Building a superpotential for a rounded cone in two dimensions, one function at a time

In the continuum in two dimensions, H = −∇² + V(r) (ħ = 1, mass ½), with V(r) = 5√(1 + r²). Bound the lowest level E with m = 0 and with |m| = 1 by factorizing H. Errors are relative to the kinetic energy.

Bounds are rounded outwards (lower ones down, upper ones up). Errors come from the printed numbers, unless stated otherwise.

For m = 0 and any φ(r), let A = d/dr − 1/(2r) + φ. On reduced radial functions H = A†A + L, where L = V + φ′ + φ/r − φ², so E ≥ inf L (Barta), as A†A ≥ 0. If the solution of Au = 0 has a finite norm and energy, it gives the upper bound ⟨L⟩. Maximizing inf L is a convex problem. Of 32 candidate terms, each step adds the one that does best and can be rounded and proved in interval arithmetic, with near ties going to the shorter formula. A few of the others, picked by rank, are compared with it, using unrounded and uncertified optima. The tables give each step's bounds, L at a few radii, and the time to round and prove the lower bound. Errors are measured from the middle of the node count's interval.

1. Alone, r/√(4 + r²) leaves an error of 6.1%. Using r/(4 + r²) instead would make it 3.4 times as large, and using r e^(−0.25r²) instead would make it 4.2 times as large. With φ = 2.8r/√(4 + r²), L = 5√(1 + r²) + 5.6/√(4 + r²) − 7.84r²/(4 + r²) − 2.8r²/(4 + r²)^(3/2) ≥ 7.742, tightest at r ≈ 0.82. Here u = √r exp(−2.8√(4 + r²)).
2. Adding r e^(−0.25r²) removes 94% of the error. That gain would be 80% as large with r/(4 + r²), under 1% with e^(−r) and under 1% with a constant. With φ = 3.73r/√(4 + r²) − 0.4569r e^(−0.25r²), L = 5√(1 + r²) + 7.46/√(4 + r²) − 13.9129r²/(4 + r²) − 3.73r²/(4 + r²)^(3/2) − 0.9138e^(−0.25r²) + 0.22845r²e^(−0.25r²) + 3.408474r²e^(−0.25r²)/√(4 + r²) − 0.20875761r²e^(−0.5r²) ≥ 7.8162, tightest at r ≈ 0 and 1.2. Here u = √r exp(−3.73√(4 + r²) − 0.9138e^(−0.25r²)).
3. Adding r/(1 + r²) removes 87% of the error. That gain would be 98% as large with r/√(1 + r²), 50% with a constant and under 1% with 1/r. With φ = 3.778r/√(4 + r²) − 0.4939r e^(−0.25r²) + 0.015r/(1 + r²), φ′ = 15.112/(4 + r²)^(3/2) + 0.24695(r² − 2)e^(−0.25r²) − 0.015(1 + r)(r − 1)/(1 + r²)² and L ≥ 7.82017, tightest at r ≈ 0, 0.78 and 1.6.

A validated node count gives 7.82078403 < E < 7.82078404, with a kinetic energy near 1.29.
step | lower | error | upper | error | L(0.06) | L(0.35) | L(0.73) | L(1.2) | L(2) | time
1 | 7.742 | 6.1% | 7.8302 | 0.73% | 7.799 | 7.782 | 7.744 | 7.818 | 8.745 | 30 ms
2 | 7.8162 | 0.36% | 7.820813 | 0.0022% | 7.8163 | 7.8198 | 7.8210 | 7.8164 | 7.8623 | 70 ms
3 | 7.82017 | 0.048% | 7.8207938 | 0.00076% | 7.82020 | 7.82028 | 7.82018 | 7.82071 | 7.83026 | 0.1 s

Refitting without one term multiplies the final unrounded error by 380 (r/√(4 + r²)), 74 (r e^(−0.25r²)) and 7.6 (r/(1 + r²)).

For |m| = 1, L = V + φ′ + 3φ/r − φ².

1. Alone, r e^(−0.04r²) leaves an error of 5.2%. Using r/(25 + r²) instead would make it 1.1 times as large, and using r e^(−0.2r) instead would make it 1.1 times as large. With φ = 1.317r e^(−0.04r²), L = 5√(1 + r²) + 5.268e^(−0.04r²) − 0.10536r²e^(−0.04r²) − 1.734489r²e^(−0.08r²) ≥ 10.26, tightest at r ≈ 0 and 2.0.
2. Adding r e^(−r²) removes 86% of the error. That gain would be 97% as large with r/(1 + r²). With φ = 1.28r e^(−0.04r²) + 0.062r e^(−r²), L = 5√(1 + r²) + 5.12e^(−0.04r²) − 0.1024r²e^(−0.04r²) − 1.6384r²e^(−0.08r²) + 0.248e^(−r²) − 0.124r²e^(−r²) − 0.15872r²e^(−1.04r²) − 0.003844r²e^(−2r²) ≥ 10.365, tightest at r ≈ 1.4.
3. Adding r/(25 + r²) removes 82% of the error. That gain would be 71% as large with r/√(25 + r²). With φ = −1.3r e^(−0.04r²) + 0.066r e^(−r²) + 64.533r/(25 + r²), φ′ = (0.104r² − 1.3)e^(−0.04r²) + 0.066(1 − 2r²)e^(−r²) − 64.533(5 + r)(r − 5)/(25 + r²)² and L ≥ 10.3795, tightest at r ≈ 0.90 and 1.9.

A validated node count gives 10.3827197 < E < 10.3827198, with a kinetic energy near 2.37.
step | lower | error | upper | error | L(0.3) | L(0.74) | L(1.2) | L(1.7) | L(3) | time
1 | 10.26 | 5.2% | u ∉ L² | – | 10.30 | 10.41 | 10.41 | 10.31 | 11.23 | 20 ms
2 | 10.365 | 0.75% | u ∉ L² | – | 10.369 | 10.370 | 10.367 | 10.373 | 11.563 | 70 ms
3 | 10.3795 | 0.14% | 10.382740 | 0.00085% | 10.3875 | 10.3805 | 10.3818 | 10.3813 | 10.584 | 0.1 s

At step 3 the dual optimum (uncertified), the lowest-energy distribution that these terms can't rule out, puts probabilities 0.69 and 0.31 at r ≈ 0.902 and 1.92. Its ⟨r⟩ ≈ 1.22 and ⟨V⟩ ≈ 8.00 compare with the true 1.22 and 8.01.

These factorizations alone put the excitation energy between 2.5587 and 2.5626.